A particle in a wavy disc with the harmonics 1 and 3

A hard wall follows (1.25ρ cos t, ρ sin t), with ρ = 1 + 0.2 cos t − 0.1 cos 3t. Bound the lowest eigenvalue λ of the continuum −∇² inside.

Bounds, including those on the sums u and v, are rounded outwards (lower ones down, upper ones up). Percentages come from the printed bounds.

The area is 1.28125π, so Faber–Krahn gives λ ≥ 4.513. In polar coordinates, these two sums solve −∇²ψ = k²ψ exactly, for k = 2.14 and 2.19:

u = J₀(2.14r) + 0.53 J₁(2.14r) cos θ + 0.44 J₂(2.14r) cos 2θ − 0.63 J₃(2.14r) cos 3θ + 0.7 J₄(2.14r) cos 4θ − 1.2 J₅(2.14r) cos 5θ
v = J₀(2.19r) + 0.61 J₁(2.19r) cos θ + 0.38 J₂(2.19r) cos 2θ − 0.51 J₃(2.19r) cos 3θ + 0.5 J₄(2.19r) cos 4θ − 0.97 J₅(2.19r) cos 5θ

Along the part of the wall that symmetry doesn't repeat, with each term rounded to three decimals and left out if that gives zero:

t | r, θ | u on the wall | v on the wall
0° | 1.375, 0.0° | −0.240 + 0.191 + 0.213 − 0.188 + 0.087 − 0.048 = 0.015 | −0.264 + 0.204 + 0.185 − 0.159 + 0.067 − 0.042 = −0.009
15° | 1.386, 12.1° | −0.248 + 0.182 + 0.195 − 0.154 + 0.059 − 0.024 = 0.010 | −0.272 + 0.194 + 0.169 − 0.130 + 0.045 − 0.022 = −0.016
30° | 1.399, 24.8° | −0.258 + 0.164 + 0.139 − 0.052 − 0.015 + 0.029 = 0.007 | −0.281 + 0.174 + 0.120 − 0.044 − 0.011 + 0.025 = −0.017
45° | 1.372, 38.7° | −0.238 + 0.150 + 0.047 + 0.082 − 0.078 + 0.046 = 0.009 | −0.262 + 0.161 + 0.041 + 0.069 − 0.060 + 0.041 = −0.010
60° | 1.282, 54.2° | −0.161 + 0.133 − 0.066 + 0.157 − 0.056 − 0.001 = 0.006 | −0.188 + 0.145 − 0.057 + 0.133 − 0.043 − 0.001 = −0.011
75° | 1.143, 71.5° | −0.022 + 0.086 − 0.154 + 0.107 + 0.013 − 0.021 = 0.009 | −0.050 + 0.096 − 0.135 + 0.091 + 0.010 − 0.019 = −0.007
90° | 1.000, 90.0° | 0.144 − 0.169 + 0.030 = 0.005 | 0.116 − 0.149 + 0.023 = −0.010
105° | 0.894, 108.5° | 0.274 − 0.098 − 0.117 − 0.060 + 0.006 + 0.007 = 0.012 | 0.248 − 0.112 − 0.104 − 0.051 + 0.004 + 0.006 = −0.009
120° | 0.854, 125.8° | 0.323 − 0.180 − 0.043 − 0.062 − 0.014 = 0.024 | 0.299 − 0.208 − 0.039 − 0.053 − 0.011 = −0.012
135° | 0.892, 141.3° | 0.277 − 0.240 + 0.032 − 0.032 − 0.018 − 0.007 = 0.012 | 0.251 − 0.276 + 0.029 − 0.027 − 0.014 − 0.006 = −0.043
150° | 0.986, 155.2° | 0.161 − 0.273 + 0.107 + 0.025 − 0.005 − 0.006 = 0.009 | 0.133 − 0.311 + 0.095 + 0.021 − 0.004 − 0.005 = −0.071
165° | 1.084, 167.9° | 0.045 − 0.278 + 0.167 + 0.093 + 0.027 + 0.008 = 0.062 | 0.017 − 0.314 + 0.148 + 0.079 + 0.021 + 0.007 = −0.042
180° | 1.125, 180.0° | −0.001 − 0.275 + 0.190 + 0.126 + 0.045 + 0.020 = 0.105 | −0.030 − 0.309 + 0.168 + 0.107 + 0.035 + 0.018 = −0.011

A fine grid with a bound on the second derivative proves u ≥ 0.0050 and v ≤ −0.0070 on the whole wall. As v(0) = 1, a nodal domain of v lies inside, so λ ≤ 2.19² = 4.7961. If u were negative somewhere inside, that nodal domain would have the level 2.14², and so by Faber–Krahn an area of at least 1.262π. For r ≤ 0.15, |Jₘ(x)| ≤ (x/2)ᵐ/m! gives u ≥ J₀(0.321) − 0.092 > 0. The remaining area 1.25875π is too small. So u is positive, and by Barta λ ≥ 2.14² = 4.5796. Linear programs for the coefficients, which must leave a margin for the gaps in the grid, give:

highest order | lower | upper | gap/upper | time
0 | 2.95 | 7.93 | 63% | 0.2 s
1 | 3.54 | 5.79 | 39% | 0.4 s
2 | 3.94 | 5.26 | 25% | 0.4 s
4 | 4.54 | 4.82 | 5.8% | 0.5 s
7 | 4.629 | 4.722 | 2.0% | 0.7 s
11 | 4.665 | 4.685 | 0.43% | 1.1 s
17 | 4.6727 | 4.6778 | 0.11% | 1.6 s

The best lower bound, 4.6727, beats Faber–Krahn by 3.5%.